Weighted clusters for the mixed-spin (1/2, 1) Heisenberg model on the pendant-spin CdSO₄ net, J = (1, 0.8, 1)

Spins 1/2 (A sites) and 1 (B sites) sit on the infinite CdSO₄ net with one extra site hanging from every site. Its 3D cell has four sites (A1, A2, B1, B2), and A1(1,0,0) is A1 shifted by (1,0,0) cells. Each cell's six bonds form three symmetry classes:
class 1, J₁ = 1: A1–A1(1,0,0), A2–A2(0,1,0) (making chains)
class 2, J₂ = 0.8: A1–A2, A1–A2(0,0,1) (making chains)
class 3, J₃ = 1: A1–B2, A2–B1 (to the pendant sites, making dimers)
H = Σ J Sᵢ·Sⱼ counts each bond once, with ħ = 1. Bound the ground-state energy per site, e.

Bounds are rounded outwards (lower ones down, upper ones up). Unless stated otherwise, gaps and percentages come from the printed numbers.

Let c₁, c₂, c₃ be the means of ⟨S·S⟩ over each class. Then e = 0.5 c₁ + 0.4 c₂ + 0.5 c₃. Adding angular momenta shows c₁ + c₃ ≥ −5/4 on a two-arm star (A1, A1(1,0,0), B2), 2c₂ + c₃ ≥ −3/2 on a three-arm star (A1, A2, A2(0,0,1), B2) and 2c₁ + c₃ ≥ −3/2 on a three-arm star (A1, A1(1,0,0), A1(−1,0,0), B2). Multiplying by 0.1, 0.2 and 0.2 and summing gives e ≥ −0.7250.

Any state bounds e from above. These repeat a unit along the given cell vectors, perhaps with commuting or disjoint gates on top, so that interval arithmetic can evaluate them on the infinite lattice.
optimized unit | repeated by | e ≤
eight unentangled spins | (1,1,0) (1,−1,0) (0,0,1) | −0.475 + 10⁻⁶
eight spins with 12 commuting gates exp(−iθSᶻSᶻ), one a bond, in local axes | (1,1,0) (1,−1,0) (0,0,1) | −0.6101
two 8-site clusters | (2,−2,0) (1,1,0) (0,0,1) | −0.5998
two 8-site clusters joined by two 4-site gates | (1,1,0) (1,−1,1) (1,−1,−1) | −0.6112

For Anderson's cluster bound, spread one cell's total couplings, 2 for c₁, 1.6 for c₂ and 2 for c₃, over the matching terms in a cluster, to make an operator W. Averaged over its symmetry copies, ⟨W⟩ = 4e in the ground state, so e ≥ λ/4 for its lowest eigenvalue λ. The weights can be tuned, and other terms added with weights that cancel over equivalent places, since neither changes that average. These are six of 47 clusters tried with tuned weights, each the best trade-off of bound and simplicity in its size range, except VI, picked as a weaker contrast:
I, A1 with its five neighbours: A1, B2, A1(1,0,0), A1(−1,0,0), A2, A2(0,0,1)
II, A1 with its five neighbours and one further site: A1, A1(−1,0,0), A1(1,0,0), A2, A2(0,0,1), B2, B2(−1,0,0)
III, a class-3 bond with its four neighbours and three further sites: A1, B2, A1(−1,0,0), A1(1,0,0), A2, A2(0,0,1), B2(−1,0,0), B1, B1(0,0,1)
IV, A1 with its five neighbours and four further sites: A1, B2, A1(1,0,0), A1(−1,0,0), A2, A2(0,0,1), B1, B1(0,0,1), B2(1,0,0), B2(−1,0,0)
V, A1 with its five neighbours and six further sites: A1, B2, A1(1,0,0), A1(−1,0,0), A2, A2(0,0,1), B1, B1(0,0,1), B2(1,0,0), B2(−1,0,0), A1(2,0,0), A1(−2,0,0)
VI, a class-2 bond with its eight neighbours and two further sites: A1, A2, B1, B2, A1(0,0,−1), A2(0,0,1), A1(0,0,1), A2(0,0,−1), A1(1,0,0), A1(−1,0,0), A2(0,1,0), A2(0,−1,0)

The table has certified lower bounds on e, with the number of free weights in brackets. The gap is from a row's best bound to the best trial state's energy, relative to that energy's magnitude, 0.6112.
cluster | sites | bonds by class | equal weights | tuned weights | added pair terms | added four-site terms | gap | seconds
I | 6 | 2+2+1 | −0.6654 | none free | none free | none free | 8.9% | <0.1
II | 7 | 2+2+2 | −0.6917 | −0.6623 (2) | −0.6601 (5) | −0.6601 (15) | 8.0% | 0.2
III | 9 | 2+2+4 | −0.7054 | −0.6580 (3) | −0.6505 (8) | −0.6505 (47) | 6.4% | 0.9
IV | 10 | 2+2+5 | −0.6880 | −0.6515 (2) | −0.6428 (4) | none free | 5.2% | 0.8
V | 12 | 4+2+5 | −0.6917 | −0.6486 (3) | −0.6391 (8) | not run | 4.6% | 6
VI | 12 | 4+5+2 | −0.7287 | −0.6625 (2) | −0.6580 (8) | −0.6579 (68) | 7.6% | 3
On V, tuned weights close 54% of the gap from −0.6917 and added pair terms 12%. The 10 sites of IV beat the 12 of VI by 0.0151.

Number the sites of IV from 1 to 10. Each row's terms share its weight evenly.
for | terms | equal weight | mean in a ground state of that W | tuned weight
c₁ | 1–3, 1–4 | 2 | −0.340 | 2
c₂ | 1–5, 1–6 | 1.6 | −0.275 | 1.6
c₃ | 1–2 | 0.4 | −0.592 | 1.5
c₃ | 3–9, 4–10 | 0.8 | −0.844 | 0.3
c₃ | 5–7, 6–8 | 0.8 | −0.899 | 0.2
Equal weights let c₃ be −0.899 on 5–7 but −0.592 on the equivalent 1–2. Tuning gives these two terms the weights 0.10 and 1.5, and both means become −0.811 in a mixture of the tuned W's lowest states. For total Sᶻ = 1/2, 3/2, 5/2, 7/2, 9/2, W's lowest levels are −2.6064, −2.6064, −2.5399, −2.4448, −2.3238, and no other sector goes below the least of them. With these rounded weights, interval Cholesky factorization proves W ≥ −2.6065, so e ≥ −0.6517. The table's −0.6515 comes from a separate certificate, with the weights tuned to seven decimals.

That optimum still tells apart operators that the lattice makes equivalent. Added terms equalize the sets (a) and (b) in turn.
set | added terms | mean just before its turn | weight
(a) | S·S on 1–7, 1–8 | 0.401 | −0.49
(a) | S·S on 2–5, 2–6 | 0.454 | 0.49
(b) | S·S on 1–9, 1–10 | 0.414 | −0.56
(b) | S·S on 2–3, 2–4 | 0.458 | 0.56
The five earlier weights are now 2, 1.6, 1.64, 0.21, 0.15. With this rounding, W ≥ −2.5712, so e ≥ −0.6428, a gain of 0.0089. With unrounded weights, the two steps bring 60% and 40% of the gain.

The best lower bound is the table's entry for V with added pair terms, whose certificate isn't printed. So −0.6391 ≤ e ≤ −0.6112, which is 0.1362 to 0.1641 below the unentangled state's −0.475. Quantum Monte Carlo on 1024 sites at temperature 1/20 gives an uncertified −0.6210 ± 0.0001, 65% of the way from the lower bound to the upper.
uncertified mean | optimum of cluster V | best trial state | difference × coefficient in e
c₁ | −0.2619 | −0.2475 | 0.0072
c₂ | −0.2472 | −0.1806 | 0.0266
c₃ | −0.8185 | −0.8306 | −0.0061
The last column adds up to 0.0277, which differs from cluster V's gap of 0.0279 owing to rounding.

Retuning cluster IV, without added terms, at other values of J₂ gives these bounds, beside its uncertified means:
J₂ | e ≥ | c₁ | c₂ | c₃
0.2 | −0.5912 | −0.28 | −0.14 | −0.88
0.4 | −0.6072 | −0.28 | −0.18 | −0.86
0.6 | −0.6275 | −0.29 | −0.22 | −0.83
1 | −0.6787 | −0.28 | −0.28 | −0.79
1.2 | −0.7084 | −0.28 | −0.31 | −0.76
1.6 | −0.7743 | −0.27 | −0.35 | −0.72
Used as a trial state at another J₂, the original ground state has energy e + (0.5 c₂)(J₂ − 0.8), which can't be below that row's bound. Since e ≤ −0.6112, J₂ = 1.6 gives c₂ ≥ (−0.7743 + 0.6112)/0.4 ≥ −0.408 and J₂ = 0.2 gives c₂ ≤ (−0.5912 + 0.6112)/(−0.3) ≤ −0.066.